Is Seidl's plan optimal for two electrons with a softened Coulomb repulsion?

On a continuous line, the unit cells from x = 0 to 7 have constant densities ρ = A 0.15, B 0.25, C 0.35, D 0.55, E 0.35, F 0.2, G 0.15. Pairs at distance d repel with w = 1/√(d² + 4). V is the least mean repulsion of any plan, a joint distribution of the 2 positions with density ρ.

Bounds on V are rounded outwards (lower ones down, upper ones up), and percentages come from the printed numbers. Numbers after “at least” are rounded down, and those after “within” up, as is the constant κ.

With ∫xρ = 6.9 and ∫x²ρ ≈ 29.17, the mean d² of a pair is at most 2(29.17 − 47.61/2) ≈ 10.7, which would need a fixed centre of mass. As w is falling and convex in d², V ≥ 0.260.

The running totals of ρ are 0.15, 0.4, 0.75, 1.3, 1.65, 1.85, 2. Seidl's plan puts particles where they reach t and t + 1, for t uniform in (0, 1), moving linearly through
t | positions | repulsion, at the unrounded positions
0 | 0, 3.45 | 0.251
0.15 | 1, 3.73 | 0.296
0.3 | 1.6, 4 | 0.320
0.4 | 2, 4.29 | 0.329
0.65 | 2.71, 5 | 0.329
0.75 | 3, 5.5 | 0.312
0.85 | 3.18, 6 | 0.289
1 | 3.45, 7 | 0.246
Integrating over t gives V ≤ 0.3038646. The plan would be optimal if w were convex in d, but w is concave below d ≈ 1.41. The tangent at d = 2.55 stays under w down to 0, and using it on that stretch makes w convex and gives V ≥ 0.3035457. The two differ because neighbours come within 2.29.

A plan on cell centres becomes a continuous one, with the same distances, when all particles slide together across their cells. This one gives V ≤ 0.3149:
probability | cells | d | repulsion, rounded
0.15 | AD | 3 | 0.2774
0.05 | BD | 2 | 0.3536
0.2 | BE | 3 | 0.2774
0.15 | CE | 2 | 0.3536
0.2 | CF | 3 | 0.2774
0.1 | DD | 0 | 0.5000
0.15 | DG | 3 | 0.2774

For a lower bound, take any plan and round each coordinate up or down at random, independently and without bias, to a mesh of spacing h. That adds a variance of h²/6 on average, so if w″ ≤ κ the repulsion rises by at most κh²/6 for each pair. Here w″ peaks at d² = 6, and κ = 0.0253 suffices. Whatever the plan, each cell's weight goes equally to its ends, giving node occupations m. So for any potential u on the nodes, the rounded plan costs at least the mesh bound, Σmu + min(repulsion − Σu), minimized over all their configurations. For h = 1, with an optimal u rounded:
x = 0, 1, 2, 3, 4, 5, 6, 7: m = 0.075, 0.2, 0.3, 0.45, 0.45, 0.275, 0.175, 0.075; u = 0.0537, 0.1075, 0.1837, 0.2599, 0.2061, 0.1299, 0.0537, 0
Rounded down, Σmu is 0.33545 and the minimum is −0.03630, with particles at 3 and 7.

Finer meshes, with upper bounds from sliding plans across cells of side h (the best of which stands for V in gap/V), give
h | nodes | mesh bound | κh²/6, rounded up | V ≥ | V ≤ | gap/V | time
1 | 8 | 0.2991 | 0.0043 | 0.2948 | 0.3149 | 6.6% | 0.01 s
1/2 | 15 | 0.30415 | 0.00106 | 0.30309 | 0.30540 | 0.76% | 0.01 s
1/4 | 29 | 0.30387 | 0.00027 | 0.30360 | 0.30435 | 0.25% | 0.01 s
1/8 | 57 | 0.303823 | 0.000066 | 0.303757 | 0.304030 | 0.090% | 0.01 s
1/16 | 113 | 0.303861 | 0.000017 | 0.303844 | 0.303903 | 0.019% | 0.02 s
1/32 | 225 | 0.3038596 | 0.0000042 | 0.3038554 | 0.3038750 | 0.0065% | 0.05 s

The best of these bounds are 0.3038554 ≤ V ≤ 0.3038646, so Seidl's plan is within 0.0031%, but not proved optimal. Changing the range in w = 1/√(d² + s), and taking the better of the mesh h = 1/16 and the bounds from Seidl's plan:
s | V ≥ | V ≤ | Seidl's plan | which is
0.25 | 0.3789 | 0.3790 | 0.3790 | optimal, as the tangent at d = 0.64 leaves w unchanged at all its distances
1 | 0.3593 | 0.3594 | 0.3594 | optimal, as the tangent at d = 1.28 leaves w unchanged at all its distances
9 | 0.24849 | 0.24852 | 0.25075 | too high by at least 0.89%
36 | 0.1496 | 0.1497 | 0.1525 | too high by at least 1.8%